Shifting the density of three strictly correlated dipoles on 6 sites of a square lattice

A finite lattice model has three dipoles, at most one per site. The sites are A (0,0), B (1,0), C (2,0), D (0,1), E (1,1), F (2,1):

  A B C
  D E F

The dipolar pair energy 216/r³ is rounded to w = 216, 76, 27, 19 at squared distances r² = 1, 2, 4, 5. For 0 ≤ x ≤ 0.9 the mean occupations are ρ = A 0.1 + x, B 0.3, C 0.4, D 0.5, E 0.7, F 1 − x. A plan is a mixture of configurations (lists of occupied sites) with these means, and V(x) is the least mean repulsion of any plan.

The pair energies are
    B   C   D   E   F
A 216  27 216  76  19
B     216  76 216  76
C          19  76 216
D             216  27
E                 216

Lower bounds. For a potential u on the sites, let c be the least of repulsion minus summed u over the 20 configurations. Averaging over a plan gives V(x) ≥ c + Σ u_i ρ_i(x), a line of slope u_A − u_F. Each u below is optimal at the stated x, and a configuration that attains c is in brackets.
1. At x = 0, u = (0, 114, 197, 148, 394, 345) has c = 311 − 739 = −428 (AEF) and Σuρ = 807.8 − 345x, so V ≥ 379.8 − 345x.
2. At x = 0.9, u = (412, 329, 0, 329, 329, 83) has c = 508 − 1070 = −562 (ABD) and Σuρ = 617.7 + 329x, so V ≥ 55.7 + 329x.
3. Lines 1 and 2 cross at x ≈ 0.48, where u = (197, 114, 0, 329, 378, 132) has c = 179 − 575 = −396 (ACE) and Σuρ = 615 + 65x, so V ≥ 219 + 65x.
4. Lines 1 and 3 cross at x ≈ 0.39, where u = (0, 114, 197, 132, 378, 329) has c = 179 − 575 = −396 (ACE) and Σuρ = 772.6 − 329x, so V ≥ 376.6 − 329x.
5. Lines 2 and 3 cross at x ≈ 0.62, where u = (412, 329, 0, 329, 378, 132) has c = 508 − 1119 = −611 (ABE) and Σuρ = 701 + 280x, so V ≥ 90 + 280x.

Upper bounds. At both ends, and wherever the highest line changes, a plan attains it:
x = 0: 0.4 CEF + 0.3 BDF + 0.2 DEF + 0.1 AEF costs 0.4·508 + 0.3·179 + 0.2·459 + 0.1·311 = 379.8.
Lines 1 and 4, x = 3.2/16 = 0.2: 0.3 AEF + 0.3 BDF + 0.2 CDE + 0.2 CEF costs 0.3·311 + 0.3·179 + 0.2·311 + 0.2·508 = 310.8.
Lines 4 and 3, x = 157.6/394 = 0.4: 0.3 AEF + 0.3 BDF + 0.2 ACE + 0.2 CDE costs 0.3·311 + 0.3·179 + 0.2·179 + 0.2·311 = 245.
Lines 3 and 5, x = 129/215 = 0.6: 0.4 ACE + 0.3 BDF + 0.2 ADE + 0.1 AEF costs 0.4·179 + 0.3·179 + 0.2·508 + 0.1·311 = 258.
Lines 5 and 2, x = 34.3/49 = 0.7: 0.4 ACE + 0.2 ADE + 0.2 BDF + 0.1 ABE + 0.1 ADF costs 0.4·179 + 0.2·508 + 0.2·179 + 0.1·508 + 0.1·262 = 286.
x = 0.9: 0.4 ACE + 0.2 ABD + 0.2 ADE + 0.1 ABE + 0.1 ADF costs 0.4·179 + 0.2·508 + 0.2·508 + 0.1·508 + 0.1·262 = 351.8.
Mixing neighbouring plans attains it in between, so V is exact throughout. Its greatest sag below its end-to-end chord is 122.36, and relative to that the largest gap was 30% with 2 lines and 3.3% with 3 or 4.

At a kink two potentials are optimal, so their difference stops a combination of counts n from fluctuating:
x | slope | in every optimal plan
0.2 | −345 → −329 | n(ABC) = 1
0.4 | −329 → 65 | 2n(AD) + n(BE) = 3
0.6 | 65 → 280 | n(AB) = 1
0.7 | 280 → 329 | n(EF) = 1
For any bias b between −329 and 65, V(x) − bx is least at x = 0.4.